H₄³⁺ as an even chain: a lower bound from the local energy of a combination of Slater functions

An electron moves around these fixed nuclei, with positions (x, y, z) in bohr:
  1: charge 1 at (0, 0, −2.7)
  2: charge 1 at (0, 0, −0.9)
  3: charge 1 at (0, 0, 0.9)
  4: charge 1 at (0, 0, 2.7)
E is the ground-state energy. In atomic units, without the constant repulsion between the nuclei, H = −∇²/2 + V, where V is the sum over the nuclei of −(charge)/(distance from the nucleus). Write Δ for ∇².
A variational calculation with many Gaussians gives E ≈ −1.9631 (computed). The task is to prove a lower bound without a basis set.

Terms that are alike share a coefficient, and are written as sums:
  Σ is over all the nuclei
  Σ_A is over nuclei 1 and 4
  Σ_B is over nuclei 2 and 3
  Σ_K is over the pairs (1, 2) and (4, 3), 1.8 apart
  Σ_L is over the pair (2, 3), 1.8 apart
Inside a sum, a is the electron's distance from the first nucleus and b from the second. So |∇a| = 1 and Δa = 2/a, and c = ∇a·∇b is the cosine of the angle between the directions to the two nuclei. Also r² = x² + y² + z².

For a positive function P, which may have cusps but no kink across a surface, the local energy of φ = P is
  W = Hφ/φ = V − ΔP/(2P).
For any state ψ, integration by parts gives ⟨ψ|H − W|ψ⟩ = ∫|∇ψ − ψ∇φ/φ|²/2 ≥ 0, so E ≥ inf W (Barta's inequality). If P is a linear combination of fixed functions, W ≥ a given bound is one linear constraint on the coefficients for each point, so the best bound comes from linear programs, and needs no integrals. Only a few constraints are active. Adding a multiple of f to P changes W at the rate ((V − W)f − Δf/2)/P. The sum of these rates, weighted by the active constraints' Lagrange multipliers, is the rate at which the best bound starts to change, so it gives the coefficient's sign. The exception is an f that outgrows P far away, as a negative coefficient would then make P negative. Limits are for ε → 0⁺. Where W diverges, the constraint is that its leading coefficient is not negative, and the rates are those of that coefficient. The rates use the printed coefficients. Multipliers and optimized values are only computed. The multipliers add up to 1, apart from those where W diverges, and negligible ones are left out. “Proved” means that P > 0 and W ≥ the bound were verified for all configurations by interval arithmetic on boxes, with 1/r as a coordinate far away, and with each pole bounded through its coefficient. Proved bounds are rounded down, and the gaps and their percentages come from the bounds and E as printed.

Far away, W tends to −k²/2 if P falls off as exp(−kr), so the bound can only approach E if k ≤ √(−2E) ≈ 1.98. Start with equal orbitals on all the nuclei, P = Σ(exp(−1.9a)). At a nucleus, W has a pole with coefficient 1.9/P minus the charge. For one nucleus of each kind:
  nucleus 1: P ≈ 1.034, coefficient 0.838
  nucleus 2: P ≈ 1.066, coefficient 0.782
No pole is negative, and E ≥ −2.71 is proved, which leaves a gap of 0.75 to the computed E. W is lowest at (0, 0, 0), 0.90 from nuclei 2 and 3, which is constraint (1).

Each new term comes from a scan of simple ones, with exponents and constants sized from the variational calculation. Every candidate in turn is added, with all the coefficients roughly optimized, and is set aside if that fails or makes them very large. One of the rest is picked by how close its bound comes to the computed E, with a penalty for a long formula. The other candidates shown are sampled afterwards, favouring those that gain, but leaving out any that beat it or nearly tie. Pairs of the candidates shown are tried too, though some may be skipped. A pair is kept only if it looks clearly better than those tried that include the term picked and have no tiny coefficient. The search also tries dropping a term that it added earlier. These tries are reported only when they are adopted.

Round 1. About 70 candidates are tried for a term βf, including these:
  f = Σ_B(a² exp(−3a)), Δf = Σ_B((6 − 18a + 9a²) exp(−3a)).
  f = Σ_B(exp(−3a)), Δf = Σ_B((9 − 6/a) exp(−3a)).
  f = Σ_K(b² exp(−1.9a)), Δf = Σ_K((6 − 3.8b²/a + 3.61b² − 7.6bc) exp(−1.9a)). It outgrows P far away, so β ≥ 0.
  f = Σ_K((a² − b²) exp(−3a)), Δf = Σ_K((−18a + 6b²/a + 9a² − 9b² + 12bc) exp(−3a)).
With all the coefficients optimized again:
  f | rate at (1) | best β | bound
  Σ_B(a² exp(−3a)) | 0.45 | 0.56 | −2.49
  Σ_B(exp(−3a)) | −0.51 | −0.42 | −2.45
  Σ_K(b² exp(−1.9a)) | −0.022 | no gain (meaning under about 1% of what is left to gain)
  Σ_K((a² − b²) exp(−3a)) | −0.021 | no gain
Keep Σ_B(exp(−3a)), so that P = Σ(exp(−1.9a)) + β Σ_B(exp(−3a)).
With β = −0.41, E ≥ −2.46 is proved, which leaves a gap of 0.50.
At the optimum, the active constraints are:
  (1) (0, 0, 0), 0.90 from nuclei 2 and 3: multiplier 1
  (2) (ε, 0, 0.9), on nucleus 3: the coefficient of 1/ε in W, multiplier 0.23

Round 2. About 70 candidates are tried for a term γf, including these:
  f = Σ_L(exp(−0.95a − 0.95b)), Δf = Σ_L((−1.9/a − 1.9/b + 1.805(1 + c)) exp(−0.95a − 0.95b)).
  f = Σ_K((a + b) exp(−0.95a − 0.95b)), Δf = Σ_K((2/a − 1.9(a + b)/a + 2/b − 1.9(a + b)/b − 3.8(1 + c) + 1.805(1 + c)(a + b)) exp(−0.95a − 0.95b)). It outgrows P far away, so on its own it needs γ ≥ 0.
  f = Σ_B(exp(−6a)), Δf = Σ_B((36 − 12/a) exp(−6a)).
  f = Σ_K(exp(−0.38a − 1.52b)), Δf = Σ_K((−0.76/a − 3.04/b + 0.1444(17 + 8c)) exp(−0.38a − 1.52b)).
  f = Σ_K((a − b) exp(−1.9a)), Δf = Σ_K((2/a − 3.8(a − b)/a − 2/b + 3.8(c − 1) + 3.61(a − b)) exp(−1.9a)).
  f = Σ_L((a + b)² exp(−0.95a − 0.95b)), Δf = Σ_L((4(a + b)/a − 1.9(a + b)²/a + 4(a + b)/b − 1.9(a + b)²/b + 4(1 + c) − 7.6(1 + c)(a + b) + 1.805(1 + c)(a + b)²) exp(−0.95a − 0.95b)). It outgrows P far away, so γ ≥ 0.
  f = Σ_A(a² exp(−3a)), Δf = Σ_A((6 − 18a + 9a²) exp(−3a)).
With all the coefficients optimized again:
  f | rates at (1), (2) | weighted sum | best γ | bound
  Σ_L(exp(−0.95a − 0.95b)) | 0.91, −0.020 | 0.91 | 0.047 | −2.42
  Σ_K((a + b) exp(−0.95a − 0.95b)) | −0.19, −0.36 | −0.27 | no gain
  Σ_B(exp(−6a)) | −0.34, 7.6 | 1.4 | 0.19 | −2.34
  Σ_K(exp(−0.38a − 1.52b)) | −0.28, 0.36 | −0.20 | −0.044 | −2.44
  Σ_K((a − b) exp(−1.9a)) | −0.080, −0.045 | −0.090 | no gain
  Σ_L((a + b)² exp(−0.95a − 0.95b)) | −1.6, −1.1 | −1.9 | no gain
  Σ_A(a² exp(−3a)) | −0.029, −0.023 | −0.034 | −0.14 | −2.44
Some of their pairs, including the one that looked best, as γf + δg:
  f | g | best γ, δ | bound
  Σ_K((a + b) exp(−0.95a − 0.95b)) | Σ_B(exp(−6a)) | 0.097, 0.18 | −2.31
  Σ_B(exp(−6a)) | Σ_K(exp(−0.38a − 1.52b)) | 0.28, 0.020 | −2.33
  Σ_L(exp(−0.95a − 0.95b)) | Σ_K((a + b) exp(−0.95a − 0.95b)) | 1.1, 1.3 | −2.26
  Σ_K(exp(−0.38a − 1.52b)) | Σ_A(a² exp(−3a)) | −0.14, 0.37 | −2.43
Keep Σ_L(exp(−0.95a − 0.95b)) and Σ_K((a + b) exp(−0.95a − 0.95b)), so that P = Σ(exp(−1.9a)) + β Σ_B(exp(−3a)) + γ Σ_L(exp(−0.95a − 0.95b)) + δ Σ_K((a + b) exp(−0.95a − 0.95b)).
With δ = 1.3, γ = 1.1 and β = −0.26, E ≥ −2.27 is proved, which leaves a gap of 0.31.
At the optimum, the active constraints are:
  (1) (0, 0, 1.53), 0.63 from nucleus 3: multiplier 0.76
  (2) (0.7, 0, 0), 1.1 from nuclei 2 and 3: multiplier 0.24
  (3) (ε, 0, 0.9), on nucleus 3: the coefficient of 1/ε in W, multiplier 0.1

Round 3. So far k = 1.9. Try other values in P = Σ(exp(−ka)) + β Σ_B(exp(−3a)) + γ Σ_L(exp(−0.5ka − 0.5kb)) + δ Σ_K((a + b) exp(−0.5ka − 0.5kb)), optimizing the coefficients for each:
  k = 1.4: −2.293
  k = 1.5: −2.298
  k = 1.7: −2.332
  k = 1.8: −2.302
  k = 1.9: −2.261
So k stays at 1.9.

Round 4. About 70 candidates are tried for a term ηf, including these:
  f = Σ_L((a² − b²) exp(−3a) + (b² − a²) exp(−3b)), Δf = Σ_L((−18a + 6b²/a + 9a² − 9b² + 12bc) exp(−3a) + (6a²/b − 18b − 9a² + 12ac + 9b²) exp(−3b)).
  f = Σ_K(exp(−0.95a − 1.9b)), Δf = Σ_K((−1.9/a − 3.8/b + 0.9025(5 + 4c)) exp(−0.95a − 1.9b)).
  f = exp(−1.9√(1 + r²)), Δf = (3.61r²/(1 + r²) + 1.9r²/((1 + r²)√(1 + r²)) − 5.7/√(1 + r²)) exp(−1.9√(1 + r²)).
  f = Σ_L((a − b)² exp(−0.95a − 0.95b)), Δf = Σ_L((4(a − b)/a − 1.9(a − b)²/a − 4(a − b)/b − 1.9(a − b)²/b + 4(1 − c) + 1.805(1 + c)(a − b)²) exp(−0.95a − 0.95b)).
  f = Σ_K((a − b) exp(−1.9a)).
  f = Σ_K(exp(−0.38a − 1.52b)).
  f = Σ_K((b − a) exp(−1.9b)), Δf = Σ_K((−2/a + 2/b − 3.8(b − a)/b + 3.8(c − 1) + 3.61(b − a)) exp(−1.9b)).
With all the coefficients optimized again:
  f | rates at (1), (2), (3) | weighted sum | best η | bound
  Σ_L((a² − b²) exp(−3a) + (b² − a²) exp(−3b)) | −1.3, 0.94, −4.4 | −1.2 | −0.12 | −2.197
  Σ_K(exp(−0.95a − 1.9b)) | 0.29, −0.058, 0.11 | 0.22 | 3.4 | −2.124
  exp(−1.9√(1 + r²)) | −0.032, 0.21, −0.053 | 0.021 | 0.96 | −2.240
  Σ_L((a − b)² exp(−0.95a − 0.95b)) | 0.115, −0.482, 0.421 | 0.014 | 1.8 | −2.254
  Σ_K((a − b) exp(−1.9a)) | 0.49, −0.026, −0.019 | 0.36 | 0.26 | −2.186
  Σ_K(exp(−0.38a − 1.52b)) | 0.34, −0.10, 0.17 | 0.25 | 1.2 | −2.156
  Σ_K((b − a) exp(−1.9b)) | 1.0, 0.084, −1.7 | 0.61 | 0.46 | −2.131
Keep Σ_K(exp(−0.95a − 1.9b)), so that P = Σ(exp(−1.9a)) + β Σ_B(exp(−3a)) + γ Σ_L(exp(−0.95a − 0.95b)) + δ Σ_K((a + b) exp(−0.95a − 0.95b)) + η Σ_K(exp(−0.95a − 1.9b)).
With η = 3, δ = 3, γ = 11 and β = −0.2, E ≥ −2.128 is proved, which leaves a gap of 0.16.

Round 5. The term Σ_B(exp(−3a)) now adds little, as the others alone can reach −2.130.
Drop it, so that P = Σ(exp(−1.9a)) + γ Σ_L(exp(−0.95a − 0.95b)) + δ Σ_K((a + b) exp(−0.95a − 0.95b)) + η Σ_K(exp(−0.95a − 1.9b)).
With η = 3, δ = 3 and γ = 12, E ≥ −2.132 is proved, which leaves a gap of 0.17.
At the optimum, the active constraints are:
  (1) (1.6, 0, 0), 1.8 from nuclei 2 and 3: multiplier 0.86
  (2) (0, 0, 2.3), 0.40 from nucleus 4: multiplier 0.12
  (3) (0, 0, 1.4), 0.50 from nucleus 3: multiplier 0.02

Round 6. About 70 candidates are tried for a term βf, including these:
  f = Σ_B(a² exp(−3a)).
  f = Σ_L(exp(−1.9a − 0.95b) + exp(−0.95a − 1.9b)), Δf = Σ_L((−3.8/a − 1.9/b + 0.9025(5 + 4c)) exp(−1.9a − 0.95b) + (−1.9/a − 3.8/b + 0.9025(5 + 4c)) exp(−0.95a − 1.9b)).
  f = Σ_L((a + b) exp(−0.95a − 0.95b)), Δf = Σ_L((2/a − 1.9(a + b)/a + 2/b − 1.9(a + b)/b − 3.8(1 + c) + 1.805(1 + c)(a + b)) exp(−0.95a − 0.95b)).
  f = Σ_L((a − b) exp(−1.9a) + (b − a) exp(−1.9b)), Δf = Σ_L((2/a − 3.8(a − b)/a − 2/b + 3.8(c − 1) + 3.61(a − b)) exp(−1.9a) + (−2/a + 2/b − 3.8(b − a)/b + 3.8(c − 1) + 3.61(b − a)) exp(−1.9b)).
  f = Σ_A(exp(−3a)), Δf = Σ_A((9 − 6/a) exp(−3a)).
  f = Σ_L(b exp(−1.9a) + a exp(−1.9b)), Δf = Σ_L((2/b − 3.8b/a + 3.61b − 3.8c) exp(−1.9a) + (2/a − 3.8a/b + 3.61a − 3.8c) exp(−1.9b)).
  f = Σ_K((b − a) exp(−1.9b)).
With all the coefficients optimized again:
  f | rates at (1), (2), (3) | weighted sum | best β | bound
  Σ_B(a² exp(−3a)) | −0.0032, −0.021, −0.0014 | −0.0053 | no gain
  Σ_L(exp(−1.9a − 0.95b) + exp(−0.95a − 1.9b)) | −0.019, −0.0088, −0.027 | −0.018 | −3.2 | −2.073
  Σ_L((a + b) exp(−0.95a − 0.95b)) | 0.088, −0.058, −0.024 | 0.068 | 2.5 | −2.056
  Σ_L((a − b) exp(−1.9a) + (b − a) exp(−1.9b)) | 0.079, 0.12, −0.41 | 0.074 | 0.15 | −2.126
  Σ_A(exp(−3a)) | −0.00072, 0.23, −0.027 | 0.026 | 0.79 | −2.121
  Σ_L(b exp(−1.9a) + a exp(−1.9b)) | −0.020, −0.19, 0.43 | −0.031 | no gain
  Σ_K((b − a) exp(−1.9b)) | 0.044, 0.14, 0.31 | 0.061 | 0.20 | −2.121
Keep Σ_L((a + b) exp(−0.95a − 0.95b)), so that P = Σ(exp(−1.9a)) + γ Σ_L(exp(−0.95a − 0.95b)) + δ Σ_K((a + b) exp(−0.95a − 0.95b)) + η Σ_K(exp(−0.95a − 1.9b)) + β Σ_L((a + b) exp(−0.95a − 0.95b)).
With β = 2.5, η = 3.6, δ = 1.4 and γ = 4.2, E ≥ −2.058 is proved, which leaves a gap of 0.095.
At the optimum, the active constraints are:
  (1) (0.7, 0, 1), 0.71 from nucleus 3: multiplier 0.77
  (2) (0, 0, 2.1), 0.60 from nucleus 4: multiplier 0.12
  (3) (0, 0, 0.5), 0.40 from nucleus 3: multiplier 0.11

Round 7. About 70 candidates are tried for a term ζf, including these:
  f = z² exp(−3√(1 + r²)), Δf = (2 + 9r²z²/(1 + r²) + 3r²z²/((1 + r²)√(1 + r²)) − 21z²/√(1 + r²)) exp(−3√(1 + r²)).
  f = Σ_A(a exp(−6a)), Δf = Σ_A((2/a − 24 + 36a) exp(−6a)).
  f = exp(−3√(3 + r²)), Δf = (9r²/(3 + r²) + 3r²/((3 + r²)√(3 + r²)) − 9/√(3 + r²)) exp(−3√(3 + r²)).
  f = z² exp(−3√(3 + r²)), Δf = (2 + 9r²z²/(3 + r²) + 3r²z²/((3 + r²)√(3 + r²)) − 21z²/√(3 + r²)) exp(−3√(3 + r²)).
  f = Σ_L(exp(−0.95a − 0.95b)/(a + b)), Δf = Σ_L((−1.9/(a(a + b)) − 1.9/(b(a + b)) + 1.805(1 + c)/(a + b) − 2/(a(a + b)²) − 2/(b(a + b)²) + 3.8(1 + c)/(a + b)² + 4(1 + c)/(a + b)³) exp(−0.95a − 0.95b)).
  f = Σ_L(b² exp(−1.9a) + a² exp(−1.9b)), Δf = Σ_L((6 − 3.8b²/a + 3.61b² − 7.6bc) exp(−1.9a) + (6 − 3.8a²/b + 3.61a² − 7.6ac) exp(−1.9b)). It outgrows P far away, so ζ ≥ 0.
With all the coefficients optimized again:
  f | rates at (1), (2), (3) | weighted sum | best ζ | bound
  z² exp(−3√(1 + r²)) | 0.0092, −0.0027, 0.0073 | 0.0076 | 7.0 | −2.029
  Σ_A(a exp(−6a)) | −0.00022, −0.021, −0.000022 | −0.0027 | −0.83 | −2.055
  exp(−3√(3 + r²)) | −0.00028, −0.00049, 0.00026 | −0.00025 | −50 | −2.050
  z² exp(−3√(3 + r²)) | 0.0016, −0.00033, −0.00021 | 0.0012 | 44 | −2.026
  Σ_L(exp(−0.95a − 0.95b)/(a + b)) | −0.0149, −0.00817, 0.107 | −0.00068 | no gain
  Σ_L(b² exp(−1.9a) + a² exp(−1.9b)) | 0.214, −0.189, −1.21 | 0.009 | no gain
Keep z² exp(−3√(3 + r²)), so that P = Σ(exp(−1.9a)) + γ Σ_L(exp(−0.95a − 0.95b)) + δ Σ_K((a + b) exp(−0.95a − 0.95b)) + η Σ_K(exp(−0.95a − 1.9b)) + β Σ_L((a + b) exp(−0.95a − 0.95b)) + ζz² exp(−3√(3 + r²)).
With ζ = 40, β = 2.4, η = 5, δ = 1.6 and γ = 6, E ≥ −2.027 is proved, which leaves a gap of 0.064.

In all, P = Σ(exp(−1.9a)) + 6 Σ_L(exp(−0.95a − 0.95b)) + 1.6 Σ_K((a + b) exp(−0.95a − 0.95b)) + 5 Σ_K(exp(−0.95a − 1.9b)) + 2.4 Σ_L((a + b) exp(−0.95a − 0.95b)) + 40z² exp(−3√(3 + r²))
gives E ≥ −2.027. The gap is 3.3% of the binding energy, −E.